A conformal image of the disc, of degree 7

The region is the image of |z| < 1 under f = z + z²/2 + z³/3 + z⁴/4 + 3z⁵/20 + z⁶/12 + z⁷/28. Bound the lowest eigenvalue λ of the continuum −∇² with a hard wall.

Bounds are rounded outwards (lower ones down, upper ones up). Gaps and percentages come from the printed bounds.

Here f′ = 1 + z + z² + z³ + 3z⁴/4 + z⁵/2 + z⁶/4. As (1 − z)f′ = 1 − z⁴/4 − z⁵/4 − z⁶/4 − z⁷/4 has a positive real part, f is close-to-convex and so one-to-one (Kaplan). Pulled back to the disc, with z = r exp(iθ), the problem is −∇²ψ = λ|f′|²ψ. The area is π(1 + 1/2 + 1/3 + 1/4 + 9/80 + 1/24 + 1/112) ≤ 2.24643π, so with j = 2.4048255…, Faber–Krahn gives λ ≥ j²/2.24643 ≥ 2.574. The trial state 1 − r² gives λ ≤ 1/(1/6 + 1/24 + 1/60 + 1/120 + 3/1120 + 1/1344 + 1/8064) ≤ 4.222. The torsion function solves −∇²w₁ = |f′|² term by term:

source | term of w₁ | ∫source×w₁/π
1 | (1 − r²)/4 | 0.206455
r² | (1 − r⁴)/16 | 0.073617
r⁴ | (1 − r⁶)/36 | 0.038405
r⁶ | (1 − r⁸)/64 | 0.023730
9r⁸/16 | 9(1 − r¹⁰)/1600 | 0.009093
r¹⁰/4 | (1 − r¹²)/576 | 0.002935
r¹²/16 | (1 − r¹⁴)/3136 | 0.000558
2r × cos θ | (r − r³)/4 × cos θ | 753/8960
2r³ × cos θ | (r − r⁵)/12 × cos θ | 0.044093
2r⁵ × cos θ | (r − r⁷)/24 × cos θ | 7/256
3r⁷/2 × cos θ | 3(r − r⁹)/160 × cos θ | 0.014006
3r⁹/4 × cos θ | (r − r¹¹)/160 × cos θ | 0.005095
r¹¹/4 × cos θ | (r − r¹³)/672 × cos θ | 0.001292
2r² × cos 2θ | (r² − r⁴)/6 × cos 2θ | 0.028931
2r⁴ × cos 2θ | (r² − r⁶)/16 × cos 2θ | 0.017894
3r⁶/2 × cos 2θ | (r² − r⁸)/40 × cos 2θ | 0.009147
r⁸ × cos 2θ | (r² − r¹⁰)/96 × cos 2θ | 0.004429
3r¹⁰/8 × cos 2θ | 3(r² − r¹²)/1120 × cos 2θ | 0.001262
2r³ × cos 3θ | (r³ − r⁵)/8 × cos 3θ | 0.011421
3r⁵/2 × cos 3θ | 3(r³ − r⁷)/80 × cos 3θ | 0.005811
r⁷ × cos 3θ | (r³ − r⁹)/72 × cos 3θ | 0.002804
r⁹/2 × cos 3θ | (r³ − r¹¹)/224 × cos 3θ | 0.001062
3r⁴/2 × cos 4θ | 3(r⁴ − r⁶)/40 × cos 4θ | 0.003103
r⁶ × cos 4θ | (r⁴ − r⁸)/48 × cos 4θ | 0.001492
r⁸/2 × cos 4θ | (r⁴ − r¹⁰)/168 × cos 4θ | 0.000564
r⁵ × cos 5θ | (r⁵ − r⁷)/24 × cos 5θ | 0.000682
r⁷/2 × cos 5θ | (r⁵ − r⁹)/112 × cos 5θ | 0.000257
r⁶/2 × cos 6θ | (r⁶ − r⁸)/56 × cos 6θ | 0.000080

The last column adds up to m₁ ≤ 0.61961. The disc with the same torsional rigidity πm₁ has a lower level (Kohler-Jobin), so λ ≥ j²/√(8m₁) ≥ 2.5975. Iterate −∇²wₙ₊₁ = |f′|²wₙ exactly, with mₙ = ∫|f′|²wₙ/π and m₀ = area/π. Then wₙ has the energy m₂ₙ₋₁/m₂ₙ, an upper bound, and the variance m₂ₙ₋₂/m₂ₙ − (m₂ₙ₋₁/m₂ₙ)². From below, Payne–Rayner's (∫ψ)² ≥ (4π/λ)∫ψ² gives λ²ⁿ⁺¹ ≥ 4/m₂ₙ, and Temple can use λ₂ ≥ 5.14, twice Faber–Krahn's bound (Krahn–Szegő).

n | m₂ₙ₋₁ | m₂ₙ | variance | Payne–Rayner | Temple | upper | Temple's gap/upper | time so far
1 | 0.6196030 | 0.2286646 | 2.482 | 2.5958 | 1.688 | 2.710 | 38% | 5 ms
2 | 0.08709999 | 0.03334869 | 0.035 | 2.6049 | 2.597 | 2.6118 | 0.57% | 30 ms
3 | 0.01278046 | 0.004898818 | 0.0012 | 2.6061 | 2.60841 | 2.60889 | 0.018% | 0.1 s

The best mixtures of the first two, three and four iterates put λ in [2.6026, 2.6093], [2.608761, 2.608779] and [2.608777, 2.608778]. Against the last upper bound, Faber–Krahn is 1.3% too low, and Kohler-Jobin 0.43%.